Building Bazley's bound for ¹A₁, ³E and ¹E in two electrons on charges 1, 1, 1, 1 and 1/2 (centred tetrahedron, R = 2 bohr)

Two electrons move in the continuum around fixed point charges: X(2), X(3), X(4) and X(5) form a regular tetrahedron, at a distance R from X(1) at its centre, where R = 2. In atomic units Ĥ = h₁ + h₂ + 1/r₁₂, with h = −∇²/2 − 1/r_X(1) − 1/r_X(2) − 1/r_X(3) − 1/r_X(4) − (1/2)/r_X(5). Energies omit the Coulomb energy among the centres, (1/2)/2 + 3·1/2 + 3·(1/2)/3.266 + 3·1/3.266 ≈ 3.128. The point group is C3v, with X(1) at (0, 0, 0.22), X(2) at (0.94, 1.63, −0.44) and X(5) at (0, 0, 2.22) and the others placed by symmetry. In each of the sectors ¹A₁ (totally symmetric), ³E (transforming like x) and ¹E, the levels are E₀ ≤ E₁ ≤ …, with each multiplet counted once. Which configurations carry the lower bound on E₀?

Bounds are rounded outwards (lower ones down, upper ones up). Gaps and percentages come from the printed numbers.

The states of h below −0.53 are counted by the eigenvalues above 1 of its Birman–Schwinger kernel. Expanding that in 1425 Sturmians, with a bound on the rest, shows that eigenvalue number 27 is at most 0.959, so there are only 26: 9×a₁ + 8×e + a₂. Gaussian orbitals |i⟩ approximate those, and 2×a₁ + 2×e more, marked °, allow for correlation. Bounds on their residuals prove h ≥ Σ eᵢ|i⟩⟨i| − 0.53(1 − P), where P projects on all 32. These are the main ones used below, with their radius about the centre of charge, their mean inverse distance from each kind of centre (which shows where they sit) and their e:

orbital | √⟨r²⟩ | ⟨1/r_X(1)⟩ | ⟨1/r_X(2)⟩ | ⟨1/r_X(5)⟩ | e
1a₁ | 1.45 | 1.08 | 0.53 | 0.45 | −2.2410
1e | 2.19 | 0.53 | 0.61 | 0.33 | −1.6574
2a₁ | 2.25 | 0.63 | 0.46 | 0.55 | −1.4641
3a₁ | 2.71 | 0.66 | 0.41 | 0.45 | −1.2338
2e | 2.9 | 0.42 | 0.41 | 0.33 | −1.0451
4a₁ | 3.0 | 0.39 | 0.37 | 0.44 | −0.9973
3e | 3.2 | 0.37 | 0.34 | 0.34 | −0.9308
4e | 4.2 | 0.32 | 0.30 | 0.24 | −0.8076
9e° | 3.9 | 0.53 | 0.49 | 0.32 | −0.3363

Without repulsion a configuration has its bare energy, the sum of its e. A state with an electron outside P is only known to lie above −2.2410 − 0.53 = −2.7710, a ceiling on every bound from these orbitals. Bazley's projection restores part of the repulsion: by Cauchy–Schwarz, 1/r₁₂ is at least the operator that is (Q r₁₂ Q)⁻¹ on a set Q of configurations and 0 elsewhere, so that replacement lowers every level. A bound is set either by an eigenvalue of the matrix inside Q or by something left outside. Q starts from the lowest configuration. Each later step adds the lowest one outside if that holds the bound down, and otherwise the one that gains most at that step. The first few give a certificate: with their bare energies D on a diagonal and a rounded matrix M ≥ Q r₁₂ Q, completing squares in D + M⁻¹ − x leaves as many negative ones as there are eigenvalues below x. That is done with the exact M⁻¹ and shown rounded, without terms under 0.0005, and rounding M and x can leave it a little below the table's row for the same configurations. The conclusions use each table's last row, and not these short certificates.

¹A₁ has 11·12/2 (a₁⊗a₁) + 10·11/2 (e⊗e) + 1·2/2 (a₂⊗a₂) = 122 configurations. From above, 128 correlated Gaussians give −3.8702, which leaves 0.6118 to recover from bare (1a₁)².

added to Q | its bare energy | bound set by | E₀ ≥ | recovered
(1a₁)² | −2.2410 − 2.2410 = −4.4820 | Q's matrix | −3.9471 | 87.4%
1a₁ 3a₁ | −2.2410 − 1.2338 = −3.4748 | Q's matrix | −3.9287 | 90.4%
(1e)² | −1.6574 − 1.6574 = −3.3148 | Q's matrix | −3.9189 | 92.0%
(2a₁)² | −1.4641 − 1.4641 = −2.9282 | Q's matrix | −3.9153 | 92.6%
1e 4e | −1.6574 − 0.8076 = −2.4650 | Q's matrix | −3.9130 | 93.0%
1a₁ 2a₁ | −2.2410 − 1.4641 = −3.7051 | Q's matrix | −3.9109 | 93.3%
(3a₁)² | −1.2338 − 1.2338 = −2.4676 | Q's matrix | −3.9092 | 93.6%
all 122 |  | Q's matrix | −3.8937 | 96.2%

For the first three, with x = −3.92:

rows of M | rows of M⁻¹, to four decimals | diagonal of D + M⁻¹ − x
1.870  −0.553  0.414 | 0.5828  0.1046  −0.0772 | 0.0208
−0.553  2.724  −0.484 | 0.1046  0.3991  0.0607 | 0.8443
0.414  −0.484  2.470 | −0.0772  0.0607  0.4297 | 1.0349

The quadratic form is about 1.035(v₃ − 0.075v₁ + 0.059v₂)² + 0.841(v₂ + 0.130v₁)² + 0.0009v₁². Outside Q nothing is below 1a₁ 2a₁ at −3.7051, so E₀ ≥ −3.92, against the table's −3.9189.

³E has 11·10 (a₁⊗e) + 10·9/2 (e⊗e) + 10·1 (e⊗a₂) = 165 configurations. From above, 128 correlated Gaussians give −3.5001, which leaves 0.3983 to recover from bare 1a₁ 1e.

added to Q | its bare energy | bound set by | E₀ ≥ | recovered
1a₁ 1e | −2.2410 − 1.6574 = −3.8984 | Q's matrix | −3.5327 | 91.8%
1e 3a₁ | −1.6574 − 1.2338 = −2.8912 | Q's matrix | −3.5245 | 93.9%
1a₁ 4e | −2.2410 − 0.8076 = −3.0486 | Q's matrix | −3.5209 | 94.8%
1e 2e | −1.6574 − 1.0451 = −2.7025 | Q's matrix | −3.5184 | 95.4%
1e 2a₁ | −1.6574 − 1.4641 = −3.1215 | Q's matrix | −3.5173 | 95.7%
3a₁ 4e | −1.2338 − 0.8076 = −2.0414 | Q's matrix | −3.5166 | 95.9%
2a₁ 3e | −1.4641 − 0.9308 = −2.3949 | Q's matrix | −3.5159 | 96.0%
all 165 |  | Q's matrix | −3.5100 | 97.5%

For the first three, with x = −3.523:

rows of M | rows of M⁻¹, to four decimals | diagonal of D + M⁻¹ − x
2.74  −0.55  −0.42 | 0.3820  0.0581  0.0353 | 0.0066
−0.55  3.50  0.19 | 0.0581  0.2953  −0.0075 | 0.9271
−0.42  0.19  4.23 | 0.0353  −0.0075  0.2403 | 0.7147

The quadratic form is about 0.927(v₂ + 0.063v₁ − 0.008v₃)² + 0.715(v₃ + 0.050v₁)² + 0.0012v₁². Outside Q nothing is below 1a₁ 2e at −3.2861, so E₀ ≥ −3.523, against the table's −3.5209.

¹E has 11·10 (a₁⊗e) + 10·11/2 (e⊗e) + 10·1 (e⊗a₂) = 175 configurations. From above, 128 correlated Gaussians give −3.3787, which leaves 0.5197 to recover from bare 1a₁ 1e.

added to Q | its bare energy | bound set by | E₀ ≥ | recovered
1a₁ 1e | −2.2410 − 1.6574 = −3.8984 | Q's matrix | −3.4329 | 89.6%
1a₁ 4e | −2.2410 − 0.8076 = −3.0486 | Q's matrix | −3.4237 | 91.3%
1e 2e | −1.6574 − 1.0451 = −2.7025 | Q's matrix | −3.4204 | 92.0%
(1e)² | −1.6574 − 1.6574 = −3.3148 | Q's matrix | −3.4173 | 92.6%
1a₁ 9e° | −2.2410 − 0.3363 = −2.5773 | Q's matrix | −3.4159 | 92.8%
1e 4a₁ | −1.6574 − 0.9973 = −2.6547 | Q's matrix | −3.4145 | 93.1%
2a₁ 3e | −1.4641 − 0.9308 = −2.3949 | Q's matrix | −3.4134 | 93.3%
all 175 |  | Q's matrix | −3.4032 | 95.3%

For the first three, with x = −3.424:

rows of M | rows of M⁻¹, to four decimals | diagonal of D + M⁻¹ − x
2.16  −0.53  −0.27 | 0.4821  0.0594  0.0366 | 0.0077
−0.53  4.20  0.16 | 0.0594  0.2459  −0.0071 | 0.6213
−0.27  0.16  3.30 | 0.0366  −0.0071  0.3064 | 1.0279

The quadratic form is about 1.028(v₃ + 0.036v₁ − 0.007v₂)² + 0.621(v₂ + 0.096v₁)² + 0.0007v₁². Outside Q nothing is below (1e)² at −3.3148, so E₀ ≥ −3.424, against the table's −3.4204.

Taking out of the full Q every configuration with an orbital of one symmetry lowers the bounds by:

orbitals | ¹A₁ | ³E | ¹E
a₁ | 0.5883 (to bare (1a₁)²) | 0.3884 (to bare 1a₁ 1e) | 0.4952 (to bare 1a₁ 1e)
e | 0.0181 | 0.3884 (to bare 1a₁ 1e) | 0.4952 (to bare 1a₁ 1e)
a₂ | under 0.0001 | under 0.0001 | 0.0002

The full bounds took 37 s. In the vector that attains each (uncertified), the slack comes from the projected repulsion and from replacing h by e. Those two parts reach from the unrounded bound up to that vector's own true energy, and so need not add up to the gap to the Gaussians' upper bound. That gap is also given relative to the ionization energy (the ion's ground energy, from a separate trial function, less this level's upper bound: −2.240 + 3.870 = 1.630 for ¹A₁, −2.240 + 3.500 = 1.260 for ³E, −2.240 + 3.378 = 1.138 for ¹E).

sector | leading weights | true − projected repulsion | ⟨h₁ + h₂⟩ − bare | gap
¹A₁ | (1a₁)² 0.952, 1a₁ 3a₁ 0.024, (1e)² 0.0095 | 0.5688 − 0.5372 = 0.0316 | 0.0015 | 0.0235 (1.4%)
³E | 1a₁ 1e 0.987, 1e 3a₁ 0.0050, 1a₁ 4e 0.0030 | 0.3878 − 0.3763 = 0.0115 | 0.0012 | 0.0099 (0.79%)
¹E | 1a₁ 1e 0.949, (1e)² 0.027, 1a₁ 4e 0.012 | 0.4958 − 0.4579 = 0.0379 | 0.0015 | 0.0245 (2.2%)